# Completing a square for each off-diagonal term: one Ge–H σ bond and one unpaired electron of GeH at 2.20 Å

GeH, with its nuclei 2.20 Å apart along z. We keep 3 electrons in 3 localized ROHF/def2-SVP orbitals of the doublet, and freeze the other 30. Filled in the mean field: 1 = σ(Ge–H). Half filled: 2 = p(Ge). Empty: 3 = σ*(Ge–H).

H = Σ h_pq E_pq + ½ Σ (pq|rs) (E_pq E_rs − δ_qr E_ps), where E_pq = a†_p↑ a_q↑ + a†_p↓ a_q↓. It is defined by these rounded integrals, in units of 10 millihartree, with h_pq = h_qp and (pq|rs) = (qp|rs) = (rs|pq). Any others are zero.
h11 = −106, h22 = −79, h33 = −78, h13 = 4
(11|11) = 44, (11|22) = 25, (11|33) = 39, (22|22) = 35, (22|33) = 28, (33|33) = 39
(12|12) = 1, (13|13) = 12, (23|23) = 2
(11|13) = −9, (22|13) = 5, (33|13) = −5
(12|23) = 1

Proved bounds are rounded outwards, the gaps between them come from the printed numbers, and a number after “at most” is rounded up. Means, estimates and other approximate numbers below are rounded one at a time, so a list of them can miss its exact total in the last digit, and one that shows as zero may just be small. The bounds and gains that are used to compare choices come from unrounded coefficients, so a proof with rounded ones can differ from them. Choices that are combined are tuned again together, so their gains do not simply add.

The aim is to bound the lowest energy E with two up and one down electron from below, by using the Cauchy–Schwarz inequality to trade every term that moves electrons for terms that only count them.

## A trial state

H is small enough to diagonalize numerically, so we use the ground state and its energy to choose a short trial state, allowing up to nine configurations and 30 determinants in all. For an upper bound, mix these configurations, where |2↑0⟩ means a†_1↑ a†_1↓ a†_2↑ acting on the vacuum, and so on:
φ1 = |2↑0⟩
φ2 = |0↑2⟩
φ3 = |↑↓↑⟩ − |↓↑↑⟩
The determinant |2↑0⟩ has the energy −2·106 − 79 + 44 + 2·25 − 1 = −198. By the Slater–Condon rules, the lower triangle of ⟨φi|H + 198|φj⟩ is
φ1: 0
φ2: 12, 56
φ3: 2, −5, 42
Take ψ = 50 φ1 − 11 φ2 − 3 φ3. Then ⟨ψ|H + 198|ψ⟩ = −6976 and ⟨ψ|ψ⟩ = 2639, so E ≤ −198 − 6976/2639 ≤ −200.64.

## The terms to pay for

Write a1 = a_1↑ and b1 = a_1↓, x1 = a1†a1 and y1 = b1†b1 for their occupations, x1′ = 1 − x1, and so on. Let D be the part of H that is diagonal in these occupations. Measured from −198, D has the values
|2↑0⟩ 0, |↑↓↑⟩ 15, |↑20⟩ 18, |20↑⟩ 18, |↓↑↑⟩ 25, |↑↑↓⟩ 26, |↑02⟩ 41, |02↑⟩ 51, |0↑2⟩ 56

The amplitude of a single hop can depend on the other occupations. Wherever the hop can act, we can rewrite it by using x + x′ = 1 and the fixed numbers of electrons: the x′ add up to 1 and the y add up to 1. We choose the form whose pieces will be cheapest, which usually means factors that are rarely 1 in ψ:
a3†a1: 4 − 9 y1 + 4 x2 + 5 y2 − 5 y3 becomes −y1 + 13 y2 + 3 y3
b3†b1: 4 − 9 x1 + 5 x2 + 4 y2 − 5 x3 becomes 4 x1′ − 10 x2′

The rest of H is then Σ t (X + X†), with these terms.

| term | X | t | 2t ⟨X⟩ in ψ |
| --- | --- | --- | --- |
| 1 | a1†b2†b1a2 | 1 | 0.01 |
| 2 | a1†b3†b2a2 | 1 | 0.00 |
| 3 | a3†b1†b2a2 | 1 | 0.00 |
| 4 | a1†b3†b1a3 | 12 | 0.00 |
| 5 | a2†b2†b1a1 | 1 | 0.00 |
| 6 | a2†b3†b2a1 | 1 | −0.03 |
| 7 | a3†b2†b1a2 | 1 | −0.11 |
| 8 | a2†b3†b2a3 | 2 | 0.00 |
| 9 | a3†b3†b1a1 | 12 | −5.00 |
| 10 | a3†b3†b2a2 | 2 | 0.00 |
| 11 | y1a3†a1 | −1 | −0.11 |
| 12 | y2a3†a1 | 13 | 0.00 |
| 13 | y3a3†a1 | 3 | 0.00 |
| 14 | x1′b3†b1 | 4 | −0.10 |
| 15 | x2′b3†b1 | −10 | 0.00 |

## Choosing how to factor each term

If X = ±A†B, and α and β are positive with αβ ≥ t², then
α A†A + β B†B + t (X + X†) = (αA ± tB)†(αA ± tB)/α + (β − t²/α) B†B ≥ 0.
So the term can be traded for −α A†A − β B†B, which is diagonal. In a state where these two have the means p and q, the best ratio is α/β = q/p, and the trade costs 2|t| √(pq). We want the factoring with the smallest pq, among those with at most two fermion operators in each factor. To estimate p and q, use ψ, adding 0.001 to the probability of every determinant, without normalizing again, so that none is free.

Term 4, a1†b3†b1a3:
(b3a1)†(b1a3): ⟨x1y3⟩ ≈ 0.002 and ⟨x3y1⟩ ≈ 0.005, which costs about 0.08
−(b1†a1)†(b3†a3): ⟨x1y1′⟩ ≈ 0.007 and ⟨x3y3′⟩ ≈ 0.011, which costs about 0.21
(a3†a1)†(b3†b1): ⟨x1x3′⟩ ≈ 0.950 and ⟨y1y3′⟩ ≈ 0.954, which costs about 22.85
(b1†b3)†(a1†a3): ⟨y1′y3⟩ ≈ 0.049 and ⟨x1′x3⟩ ≈ 0.052, which costs about 1.21
−(a3†b3)†(a1†b1): ⟨x3′y3⟩ ≈ 0.001 and ⟨x1′y1⟩ ≈ 0.004, which costs about 0.05
(a3†b1†)†(a1†b3†): ⟨x3′y1′⟩ ≈ 0.002 and ⟨x1′y3′⟩ ≈ 0.005, which costs about 0.08
Take −(a3†b3)†(a1†b1).

Term 7, a3†b2†b1a2:
(b2a3)†(b1a2): ⟨x3y2⟩ ≈ 0.005 and ⟨x2y1⟩ ≈ 0.953, which costs about 0.14
−(b1†a3)†(b2†a2): ⟨x3y1′⟩ ≈ 0.053 and ⟨x2y2′⟩ ≈ 1.001, which costs about 0.46
(a2†a3)†(b2†b1): ⟨x2′x3⟩ ≈ 0.0064 and ⟨y1y2′⟩ ≈ 0.9537, which costs about 0.16
(b1†b2)†(a3†a2): ⟨y1′y2⟩ ≈ 0.0064 and ⟨x2x3′⟩ ≈ 0.9503, which costs about 0.16
−(a2†b2)†(a3†b1): ⟨x2′y2⟩ ≈ 0.0044 and ⟨x3′y1⟩ ≈ 0.9483, which costs about 0.13
(a2†b1†)†(a3†b2†): ⟨x2′y1′⟩ ≈ 0.005 and ⟨x3′y2′⟩ ≈ 0.949, which costs about 0.14
Take −(a2†b2)†(a3†b1).

Term 9, a3†b3†b1a1:
(b3a3)†(b1a1): ⟨x3y3⟩ ≈ 0.048 and ⟨x1y1⟩ ≈ 0.949, which costs about 5.12
−(b1†a3)†(b3†a1): ⟨x3y1′⟩ ≈ 0.0533 and ⟨x1y3′⟩ ≈ 0.9547, which costs about 5.41
(a1†a3)†(b3†b1): ⟨x1′x3⟩ ≈ 0.0523 and ⟨y1y3′⟩ ≈ 0.9537, which costs about 5.36
(b1†b3)†(a3†a1): ⟨y1′y3⟩ ≈ 0.0489 and ⟨x1x3′⟩ ≈ 0.9503, which costs about 5.17
−(a1†b3)†(a3†b1): ⟨x1′y3⟩ ≈ 0.0469 and ⟨x3′y1⟩ ≈ 0.9483, which costs about 5.06
(a1†b1†)†(a3†b3†): ⟨x1′y1′⟩ ≈ 0.048 and ⟨x3′y3′⟩ ≈ 0.949, which costs about 5.12
Take −(a1†b3)†(a3†b1).

Term 11, y1a3†a1:
(b1a3)†(b1a1): ⟨x3y1⟩ ≈ 0.005 and ⟨x1y1⟩ ≈ 0.949, which costs about 0.14
−(a1†b1)†(a3†b1): ⟨x1′y1⟩ ≈ 0.0044 and ⟨x3′y1⟩ ≈ 0.9483, which costs about 0.13
(y1)†(a3†a1): ⟨y1⟩ ≈ 0.954 and ⟨x1x3′⟩ ≈ 0.950, which costs about 1.90
(a1†a3)†(y1): ⟨x1′x3⟩ ≈ 0.052 and ⟨y1⟩ ≈ 0.954, which costs about 0.45
Take −(a1†b1)†(a3†b1).

Term 12, y2a3†a1:
(b2a3)†(b2a1): ⟨x3y2⟩ ≈ 0.0054 and ⟨x1y2⟩ ≈ 0.0054, which costs about 0.14
−(a1†b2)†(a3†b2): ⟨x1′y2⟩ ≈ 0.001 and ⟨x3′y2⟩ ≈ 0.001, which costs about 0.03
(y2)†(a3†a1): ⟨y2⟩ ≈ 0.0064 and ⟨x1x3′⟩ ≈ 0.9503, which costs about 2.03
(a1†a3)†(y2): ⟨x1′x3⟩ ≈ 0.0523 and ⟨y2⟩ ≈ 0.0064, which costs about 0.48
Take −(a1†b2)†(a3†b2).

## Balancing the squares

Factor the other terms by the same rule. The bound will be the lowest value of what is left of D, so no determinant may be lowered too far. Each proof is tuned with a small margin for rounding and a slight preference for small α and β, which can lower its bound a little. With the ratios that suit ψ, |↑↑↓⟩ would be left at about −23.9. Shifting the ratios numerically, to make the lowest value as high as possible, gives these.

| term | t | X | α A†A | β B†B | slack in ψ |
| --- | --- | --- | --- | --- | --- |
| 1 | 1 | −(a2†b2)†(a1†b1) | 1.22 x2′y2 | 0.82 x1′y1 | 0.01 |
| 2 | 1 | −(a2†b3)†(a1†b2) | x2′y3 | x1′y2 | 0.00 |
| 3 | 1 | −(a2†b1)†(a3†b2) | x2′y1 | x3′y2 | 0.00 |
| 4 | 12 | −(a3†b3)†(a1†b1) | 17.1 x3′y3 | 8.43 x1′y1 | 0.03 |
| 5 | 1 | −(a1†b2)†(a2†b1) | x1′y2 | x2′y1 | 0.00 |
| 6 | 1 | −(a1†b3)†(a2†b2) | 0.39 x1′y3 | 2.6 x2′y2 | 0.00 |
| 7 | 1 | −(a2†b2)†(a3†b1) | 12 x2′y2 | 0.09 x3′y1 | 0.01 |
| 8 | 2 | −(a3†b3)†(a2†b2) | 2.33 x3′y3 | 1.72 x2′y2 | 0.01 |
| 9 | 12 | −(a1†b3)†(a3†b1) | 55.3 x1′y3 | 2.61 x3′y1 | 0.01 |
| 10 | 2 | −(a2†b3)†(a3†b2) | 2 x2′y3 | 2 x3′y2 | 0.00 |
| 11 | −1 | −(a1†b1)†(a3†b1) | 9.9 x1′y1 | 0.11 x3′y1 | 0.02 |
| 12 | 13 | −(a1†b2)†(a3†b2) | 13 x1′y2 | 13 x3′y2 | 0.00 |
| 13 | 3 | −(a1†b3)†(a3†b3) | 0.98 x1′y3 | 9.21 x3′y3 | 0.04 |
| 14 | 4 | (a1†b3)†(a1†b1) | 1.87 x1′y3 | 8.58 x1′y1 | 0.01 |
| 15 | −10 | (a2†b3)†(a2†b1) | 10 x2′y3 | 10 x2′y1 | 0.00 |

What is left of D is
|2↑0⟩ −2.81, |↑↓↑⟩ −2.54, |↑20⟩ 2, |20↑⟩ 6, |↓↑↑⟩ −2.73, |↑↑↓⟩ −2.64, |↑02⟩ 28, |02↑⟩ 36, |0↑2⟩ −2.54
Its lowest value gives E ≥ −198 − 2.81 = −200.81. That is at most 0.17 below the upper bound. The slacks in the table account for 0.14, and determinants that are left above the lowest for 0.01. Rounding accounts for the remaining 0.02.

## Looking for better squares

No ratios can do much better with these squares, because they can't rule out a mixture of determinants with about these probabilities, in which the terms lower the energy by as much as the squares allow:
|2↑0⟩ 0.936, |↑↓↑⟩ 0.0063, |↓↑↑⟩ 0.0094, |↑↑↓⟩ 0.0046, |0↑2⟩ 0.044
These are rounded, and any under 0.000001 are left out, so they may not add up to exactly 1.

A new square can help only if it rules that mixture out.
- Another factoring can help only if its pq is smaller for the mixture.
- Putting 1 = a†a + aa† between A† and B, for any spin orbital, gives factors with one more fermion operator, which lower fewer determinants.
- A square of two products lets its term lower the energy, whatever its sign in ψ. If the term doesn't really lower the energy, add a third product that cancels the other two on ψ. Its cross terms change other terms' coefficients.

For each term, we scan all the other factorings, and all the ways to insert 1 just once in its present factoring, to find which cost least for the mixture. We also scan the terms' factors for a third product that cancels well. The candidates are the most promising few of each kind, judged by their costs and by the terms' signs in ψ.

With the best unrounded ratios, the squares so far give about −200.77. Here are the candidates that the scan picks, with costs from the unrounded probabilities, and each with the rise from that when all the ratios are balanced again (computed, not proved).
1. Square a2†b2 − a1†b1 − 0.55 a1†b3 for term 1. That term's full cost for the mixture is 0.02, and it contributes 0.01 in ψ. Rise: 0.02.
2. Factor some of term 2 as (b3a1)†(b2a2). Its cost for the mixture goes from 0.00 to 0.00. Rise: 0.00.
3. Factor some of term 3 as (b1a3)†(b2a2). Its cost for the mixture goes from 0.00 to 0.00. Rise: 0.00.
4. Square a3†b3 − a1†b1 − 0.27 a1†b3 for term 4. That term's full cost for the mixture is 0.16, and it contributes 0.00 in ψ. Rise: 0.10.
5. Square a1†b3 + a1†b1 − 2.7 a2†b2 for term 14. That term's full cost for the mixture is 0.16, and it contributes −0.10 in ψ. Rise: 0.02.
We add them in turn, largest rise first, and keep up to four that each gain more than 0.03 plus 6% of the gap to the upper bound, both alone and on top of those already kept. If together they close less than 15% of that gap, we keep none.
Take candidate 4, for a bound of about −200.67.

We scan again, and try five candidates, but none adds enough to keep. The best would raise the bound by about 0.02 (computed, not proved).

## The improved proof

With |A|² = A†A, subtract
12|a3†b3 − a1†b1 − 0.27 a1†b3|², which takes 12 x3′y3 + 12 x1′y1 + 0.8748 x1′y3 from D
That leaves t = 0 for term 4, t = −0.24 for term 13 and t = 0.76 for term 14.

| term | t | X | α A†A | β B†B | slack in ψ |
| --- | --- | --- | --- | --- | --- |
| 1 | 1 | −(a2†b2)†(a1†b1) | 1.06 x2′y2 | 0.95 x1′y1 | 0.01 |
| 2 | 1 | −(a2†b3)†(a1†b2) | x2′y3 | x1′y2 | 0.00 |
| 3 | 1 | −(a2†b1)†(a3†b2) | x2′y1 | x3′y2 | 0.00 |
| 5 | 1 | −(a1†b2)†(a2†b1) | x1′y2 | x2′y1 | 0.00 |
| 6 | 1 | −(a1†b3)†(a2†b2) | 0.36 x1′y3 | 2.8 x2′y2 | 0.00 |
| 7 | 1 | −(a2†b2)†(a3†b1) | 13 x2′y2 | 0.08 x3′y1 | 0.01 |
| 8 | 2 | −(a3†b3)†(a2†b2) | 12 x3′y3 | 0.34 x2′y2 | 0.00 |
| 9 | 12 | −(a1†b3)†(a3†b1) | 56.9 x1′y3 | 2.54 x3′y1 | 0.01 |
| 10 | 2 | −(a2†b3)†(a3†b2) | 2 x2′y3 | 2 x3′y2 | 0.00 |
| 11 | −1 | −(a1†b1)†(a3†b1) | 12 x1′y1 | 0.09 x3′y1 | 0.01 |
| 12 | 13 | −(a1†b2)†(a3†b2) | 13 x1′y2 | 13 x3′y2 | 0.00 |
| 13 | −0.24 | −(a1†b3)†(a3†b3) | 0.02 x1′y3 | 4.2 x3′y3 | 0.00 |
| 14 | 0.76 | (a1†b3)†(a1†b1) | 0.29 x1′y3 | 2 x1′y1 | 0.00 |
| 15 | −10 | (a2†b3)†(a2†b1) | 10 x2′y3 | 10 x2′y1 | 0.00 |

What is left of D is
|2↑0⟩ −2.71, |↑↓↑⟩ −2.2, |↑20⟩ 2, |20↑⟩ 6, |↓↑↑⟩ −1.95, |↑↑↓⟩ −2.2, |↑02⟩ 28, |02↑⟩ 36, |0↑2⟩ −2.4448
Its lowest value gives E ≥ −198 − 2.71 = −200.71. That is at most 0.07 below the upper bound. The slacks in the table account for 0.04, the squares of three products for 0.00, and determinants that are left above the lowest for 0.02. Rounding accounts for the remaining 0.01.

## Result

So −200.71 ≤ E ≤ −200.64 is proved for this Hamiltonian. The window is 0.07 wide (about 0.70 millihartree), against the 2.64 by which the upper bound lies below the lowest determinant. Diagonalizing in floating point gives E ≈ −200.65, which isn't part of the proof.

# The same method for one Ge–H σ bond and one unpaired electron of GeH at 3.75 Å

GeH, with its nuclei 3.75 Å apart along z. We keep 3 electrons in 3 localized ROHF/def2-SVP orbitals of the doublet, and freeze the other 30. Filled in the mean field: 1 = σ(Ge–H). Half filled: 2 = p(Ge). Empty: 3 = σ*(Ge–H).

H = Σ h_pq E_pq + ½ Σ (pq|rs) (E_pq E_rs − δ_qr E_ps), where E_pq = a†_p↑ a_q↑ + a†_p↓ a_q↓. It is defined by these rounded integrals, in units of 10 millihartree, with h_pq = h_qp and (pq|rs) = (qp|rs) = (rs|pq). Any others are zero.
h11 = −77, h22 = −71, h33 = −73, h13 = 3
(11|11) = 35, (11|22) = 19, (11|33) = 29, (22|22) = 36, (22|33) = 26, (33|33) = 31
(12|12) = 1, (13|13) = 13, (23|23) = 1
(11|13) = −10, (22|13) = 8, (33|13) = −1
(12|23) = 1

The aim is to bound the lowest energy E with two up and one down electron from below, by using the Cauchy–Schwarz inequality to trade every term that moves electrons for terms that only count them.

## A trial state

H is small enough to diagonalize numerically, so we use the ground state and its energy to choose a short trial state, allowing up to nine configurations and 30 determinants in all. For an upper bound, mix these configurations, where |2↑0⟩ means a†_1↑ a†_1↓ a†_2↑ acting on the vacuum, and so on:
φ1 = |2↑0⟩
φ2 = |0↑2⟩
φ3 = |↑↓↑⟩ − |↓↑↑⟩
The determinant |2↑0⟩ has the energy −2·77 − 71 + 35 + 2·19 − 1 = −153. By the Slater–Condon rules, the lower triangle of ⟨φi|H + 153|φj⟩ is
φ1: 0
φ2: 13, 18
φ3: 1, −11, 0
Take ψ = 20 φ1 − 13 φ2 − 9 φ3. Then ⟨ψ|H + 153|ψ⟩ = −6652 and ⟨ψ|ψ⟩ = 731, so E ≤ −153 − 6652/731 ≤ −162.09.

## The terms to pay for

Measured from −153, D has the values
|↑↓↑⟩ −7, |2↑0⟩ 0, |↓↑↑⟩ 5, |↑↑↓⟩ 5, |20↑⟩ 6, |↑02⟩ 6, |↑20⟩ 7, |0↑2⟩ 18, |02↑⟩ 25

The amplitude of a single hop can depend on the other occupations. Wherever the hop can act, we can rewrite it by using x + x′ = 1 and the fixed numbers of electrons: the x′ add up to 1 and the y add up to 1. We choose the form whose pieces will be cheapest, which usually means factors that are rarely 1 in ψ:
a3†a1: 3 − 10 y1 + 7 x2 + 8 y2 − y3 becomes 18 y2 + 9 y3
b3†b1: 3 − 10 x1 + 8 x2 + 7 y2 − x3 becomes 10 x1′ − 8 x2′ + x3′

The rest of H is then Σ t (X + X†), with these terms.

| term | X | t | 2t ⟨X⟩ in ψ |
| --- | --- | --- | --- |
| 1 | a1†b2†b1a2 | 1 | 0.22 |
| 2 | a1†b3†b2a2 | 1 | 0.00 |
| 3 | a3†b1†b2a2 | 1 | 0.00 |
| 4 | a1†b3†b1a3 | 13 | 0.00 |
| 5 | a2†b2†b1a1 | 1 | 0.00 |
| 6 | a2†b3†b2a1 | 1 | −0.32 |
| 7 | a3†b2†b1a2 | 1 | −0.49 |
| 8 | a2†b3†b2a3 | 1 | 0.00 |
| 9 | a3†b3†b1a1 | 13 | −9.25 |
| 10 | a3†b3†b2a2 | 1 | 0.00 |
| 11 | y2a3†a1 | 18 | 0.00 |
| 12 | y3a3†a1 | 9 | 0.00 |
| 13 | x1′b3†b1 | 10 | −3.20 |
| 14 | x2′b3†b1 | −8 | 0.00 |
| 15 | x3′b3†b1 | 1 | 0.00 |

## Choosing how to factor each term

Term 4, a1†b3†b1a3:
(b3a1)†(b1a3): ⟨x1y3⟩ ≈ 0.002 and ⟨x3y1⟩ ≈ 0.113, which costs about 0.39
−(b1†a1)†(b3†a3): ⟨x1y1′⟩ ≈ 0.1148 and ⟨x3y3′⟩ ≈ 0.2256, which costs about 4.18
(a3†a1)†(b3†b1): ⟨x1x3′⟩ ≈ 0.550 and ⟨y1y3′⟩ ≈ 0.661, which costs about 15.68
(b1†b3)†(a1†a3): ⟨y1′y3⟩ ≈ 0.234 and ⟨x1′x3⟩ ≈ 0.345, which costs about 7.39
−(a3†b3)†(a1†b1): ⟨x3′y3⟩ ≈ 0.0010 and ⟨x1′y1⟩ ≈ 0.1118, which costs about 0.27
(a3†b1†)†(a1†b3†): ⟨x3′y1′⟩ ≈ 0.002 and ⟨x1′y3′⟩ ≈ 0.113, which costs about 0.39
Take −(a3†b3)†(a1†b1).

Term 7, a3†b2†b1a2:
(b2a3)†(b1a2): ⟨x3y2⟩ ≈ 0.113 and ⟨x2y1⟩ ≈ 0.660, which costs about 0.55
−(b1†a3)†(b2†a2): ⟨x3y1′⟩ ≈ 0.346 and ⟨x2y2′⟩ ≈ 0.893, which costs about 1.11
(a2†a3)†(b2†b1): ⟨x2′x3⟩ ≈ 0.114 and ⟨y1y2′⟩ ≈ 0.661, which costs about 0.55
(b1†b2)†(a3†a2): ⟨y1′y2⟩ ≈ 0.114 and ⟨x2x3′⟩ ≈ 0.550, which costs about 0.50
−(a2†b2)†(a3†b1): ⟨x2′y2⟩ ≈ 0.112 and ⟨x3′y1⟩ ≈ 0.548, which costs about 0.50
(a2†b1†)†(a3†b2†): ⟨x2′y1′⟩ ≈ 0.113 and ⟨x3′y2′⟩ ≈ 0.549, which costs about 0.50
Take −(a2†b2)†(a3†b1).

Term 9, a3†b3†b1a1:
(b3a3)†(b1a1): ⟨x3y3⟩ ≈ 0.233 and ⟨x1y1⟩ ≈ 0.549, which costs about 9.30
−(b1†a3)†(b3†a1): ⟨x3y1′⟩ ≈ 0.346 and ⟨x1y3′⟩ ≈ 0.662, which costs about 12.44
(a1†a3)†(b3†b1): ⟨x1′x3⟩ ≈ 0.345 and ⟨y1y3′⟩ ≈ 0.661, which costs about 12.42
(b1†b3)†(a3†a1): ⟨y1′y3⟩ ≈ 0.234 and ⟨x1x3′⟩ ≈ 0.550, which costs about 9.33
−(a1†b3)†(a3†b1): ⟨x1′y3⟩ ≈ 0.2322 and ⟨x3′y1⟩ ≈ 0.5482, which costs about 9.28
(a1†b1†)†(a3†b3†): ⟨x1′y1′⟩ ≈ 0.233 and ⟨x3′y3′⟩ ≈ 0.549, which costs about 9.30
Take −(a1†b3)†(a3†b1).

Term 13, x1′b3†b1:
(a1†b3)†(a1†b1): ⟨x1′y3⟩ ≈ 0.232 and ⟨x1′y1⟩ ≈ 0.112, which costs about 3.22
−(a1†b1†)†(a1†b3†): ⟨x1′y1′⟩ ≈ 0.2332 and ⟨x1′y3′⟩ ≈ 0.1128, which costs about 3.24
(x1′)†(b3†b1): ⟨x1′⟩ ≈ 0.345 and ⟨y1y3′⟩ ≈ 0.661, which costs about 9.55
(b1†b3)†(x1′): ⟨y1′y3⟩ ≈ 0.234 and ⟨x1′⟩ ≈ 0.345, which costs about 5.68
Take (a1†b3)†(a1†b1).

## Balancing the squares

Factor the other terms by the same rule. With the ratios that suit ψ, |↑↑↓⟩ would be left at about −303.6. Shifting the ratios numerically, to make the lowest value as high as possible, gives these.

| term | t | X | α A†A | β B†B | slack in ψ |
| --- | --- | --- | --- | --- | --- |
| 1 | 1 | −(a2†b2)†(a1†b1) | 2.7 x2′y2 | 0.38 x1′y1 | 0.56 |
| 2 | 1 | −(a2†b3)†(a1†b2) | x2′y3 | x1′y2 | 0.00 |
| 3 | 1 | −(a2†b1)†(a3†b2) | x2′y1 | x3′y2 | 0.00 |
| 4 | 13 | −(a3†b3)†(a1†b1) | 13 x3′y3 | 13 x1′y1 | 1.44 |
| 5 | 1 | −(a1†b2)†(a2†b1) | x1′y2 | x2′y1 | 0.00 |
| 6 | 1 | −(a1†b3)†(a2†b2) | 0.46 x1′y3 | 2.2 x2′y2 | 0.03 |
| 7 | 1 | −(a2†b2)†(a3†b1) | 1.9 x2′y2 | 0.53 x3′y1 | 0.01 |
| 8 | 1 | −(a3†b3)†(a2†b2) | 0.38 x3′y3 | 2.7 x2′y2 | 0.30 |
| 9 | 13 | −(a1†b3)†(a3†b1) | 11.42 x1′y3 | 14.8 x3′y1 | 1.49 |
| 10 | 1 | −(a2†b3)†(a3†b2) | x2′y3 | x3′y2 | 0.00 |
| 11 | 18 | −(a1†b2)†(a3†b2) | 18 x1′y2 | 18 x3′y2 | 0.00 |
| 12 | 9 | −(a1†b3)†(a3†b3) | 10.7 x1′y3 | 7.58 x3′y3 | 2.47 |
| 13 | 10 | (a1†b3)†(a1†b1) | 12 x1′y3 | 8.34 x1′y1 | 0.50 |
| 14 | −8 | (a2†b3)†(a2†b1) | 8 x2′y3 | 8 x2′y1 | 0.00 |
| 15 | 1 | (a3†b3)†(a3†b1) | 0.77 x3′y3 | 1.3 x3′y1 | 0.71 |

What is left of D is
|↑↓↑⟩ −16.5, |2↑0⟩ −16.63, |↓↑↑⟩ −16.72, |↑↑↓⟩ −16.73, |20↑⟩ −4, |↑02⟩ −4, |↑20⟩ −13, |0↑2⟩ −16.58, |02↑⟩ 5
Its lowest value gives E ≥ −153 − 16.73 = −169.73. That is at most 7.64 below the upper bound. The slacks in the table account for 7.51, and determinants that are left above the lowest for 0.12. Rounding accounts for the remaining 0.01.

## Looking for better squares

No ratios can do much better with these squares, because they can't rule out a mixture of determinants with about these probabilities, in which the terms lower the energy by as much as the squares allow:
|↑↓↑⟩ 0.040, |2↑0⟩ 0.159, |↓↑↑⟩ 0.298, |↑↑↓⟩ 0.296, |0↑2⟩ 0.206
These are rounded, and any under 0.000001 are left out, so they may not add up to exactly 1.

With the best unrounded ratios, the squares so far give about −169.66. Here are the candidates that the scan picks, with costs from the unrounded probabilities, and each with the rise from that when all the ratios are balanced again (computed, not proved).
1. Factor some of term 2 as (a2†b2†)†(a1†b3†). Its cost for the mixture goes from 0.00 to 0.00. Rise: 0.00.
2. Factor some of term 3 as (a2†b2†)†(a3†b1†). Its cost for the mixture goes from 0.00 to 0.00. Rise: 0.00.
3. Square a3†b3 − a1†b1 − 0.69 a1†b3 for term 4. That term's full cost for the mixture is 7.72, and it contributes 0.00 in ψ. Rise: 6.29.
4. Square a1†b3 − a3†b3 + 1.4 a1†b1 for term 12. That term's full cost for the mixture is 4.45, and it contributes 0.00 in ψ. Rise: 5.42.
5. Square a1†b3 + a1†b1 − 0.44 a2†b2 for term 13. That term's full cost for the mixture is 4.96, and it contributes −3.20 in ψ. Rise: 0.28.
Take candidate 3, for a bound of about −163.37.

What can't be ruled out now is a mixture of determinants with about these probabilities, in which the terms lower the energy by as much as the squares allow:
|↑↓↑⟩ 0.255, |2↑0⟩ 0.287, |↓↑↑⟩ 0.135, |↑↑↓⟩ 0.197, |0↑2⟩ 0.126
These are rounded, and any under 0.000001 are left out, so they may not add up to exactly 1.

With the best unrounded ratios, the squares so far give about −163.37. Here are the candidates that the scan picks, with costs from the unrounded probabilities, and each with the rise from that when all the ratios are balanced again (computed, not proved).
1. Factor some of term 2 as (a2†b2†)†(a1†b3†). Its cost for the mixture goes from 0.00 to 0.00. Rise: 0.00.
2. Factor some of term 3 as (a2†b2†)†(a3†b1†). Its cost for the mixture goes from 0.00 to 0.00. Rise: 0.00.
3. Square a1†b3 − a3†b1 + 0.78 a2†b2 for term 9. That term's full cost for the mixture is 4.94, and it contributes −9.25 in ψ. Rise: 0.00.
4. Square a1†b3 − a3†b3 + 1.4 a1†b1 for term 12. That term's full cost for the mixture is 2.83, and it contributes 0.00 in ψ. Rise: 0.10.
5. Square a1†b3 + a1†b1 − 0.44 a2†b2 for term 13. That term's full cost for the mixture is 2.60, and it contributes −3.20 in ψ. Rise: 0.25.
Take candidate 5, for a bound of about −163.12.

We allow only two rounds, so we stop here.

## The improved proof

With |A|² = A†A, subtract
13|a3†b3 − a1†b1 − 0.69 a1†b3|², which takes 13 x3′y3 + 13 x1′y1 + 6.1893 x1′y3 from D
|a1†b3 + a1†b1 − 0.44 a2†b2|², which takes x1′y3 + x1′y1 + 0.1936 x2′y2 from D
That leaves t = 0.56 for term 1, t = 0 for term 4, t = 0.56 for term 6, t = 0.03 for term 12 and t = 0.03 for term 13.

| term | t | X | α A†A | β B†B | slack in ψ |
| --- | --- | --- | --- | --- | --- |
| 1 | 0.56 | −(a2†b2)†(a1†b1) | 0.32 x2′y2 | x1′y1 | 0.27 |
| 2 | 1 | −(a2†b3)†(a1†b2) | x2′y3 | x1′y2 | 0.00 |
| 3 | 1 | −(a2†b1)†(a3†b2) | 1.16 x2′y1 | 0.87 x3′y2 | 0.00 |
| 5 | 1 | −(a1†b2)†(a2†b1) | x1′y2 | x2′y1 | 0.00 |
| 6 | 0.56 | −(a1†b3)†(a2†b2) | 0.72 x1′y3 | 0.44 x2′y2 | 0.04 |
| 7 | 1 | −(a2†b2)†(a3†b1) | 1.18 x2′y2 | 0.85 x3′y1 | 0.10 |
| 8 | 1 | −(a3†b3)†(a2†b2) | 0.97 x3′y3 | 1.04 x2′y2 | 0.12 |
| 9 | 13 | −(a1†b3)†(a3†b1) | 20 x1′y3 | 8.45 x3′y1 | 0.00 |
| 10 | 1 | −(a2†b3)†(a3†b2) | 1.16 x2′y3 | 0.87 x3′y2 | 0.00 |
| 11 | 18 | −(a1†b2)†(a3†b2) | 21 x1′y2 | 15.43 x3′y2 | 0.00 |
| 12 | 0.03 | −(a1†b3)†(a3†b3) | 0.04 x1′y3 | 0.03 x3′y3 | 0.01 |
| 13 | 0.03 | (a1†b3)†(a1†b1) | 0.03 x1′y3 | 0.04 x1′y1 | 0.00 |
| 14 | −8 | (a2†b3)†(a2†b1) | 8 x2′y3 | 8 x2′y1 | 0.00 |
| 15 | 1 | (a3†b3)†(a3†b1) | 1.13 x3′y3 | 0.89 x3′y1 | 0.49 |

What is left of D is
|↑↓↑⟩ −10.1736, |2↑0⟩ −10.19, |↓↑↑⟩ −10.04, |↑↑↓⟩ −10.13, |20↑⟩ −4.16, |↑02⟩ −4.16, |↑20⟩ −10.17, |0↑2⟩ −9.9793, |02↑⟩ 2
Its lowest value gives E ≥ −153 − 10.19 = −163.19. That is at most 1.10 below the upper bound. The slacks in the table account for 1.03, the squares of three products for 0.00, and determinants that are left above the lowest for 0.07.

## Result

So −163.19 ≤ E ≤ −162.09 is proved for this Hamiltonian. The window is 1.10 wide (about 11 millihartree), against the 2.09 by which the upper bound lies below the lowest determinant. Diagonalizing in floating point gives E ≈ −162.12, which isn't part of the proof.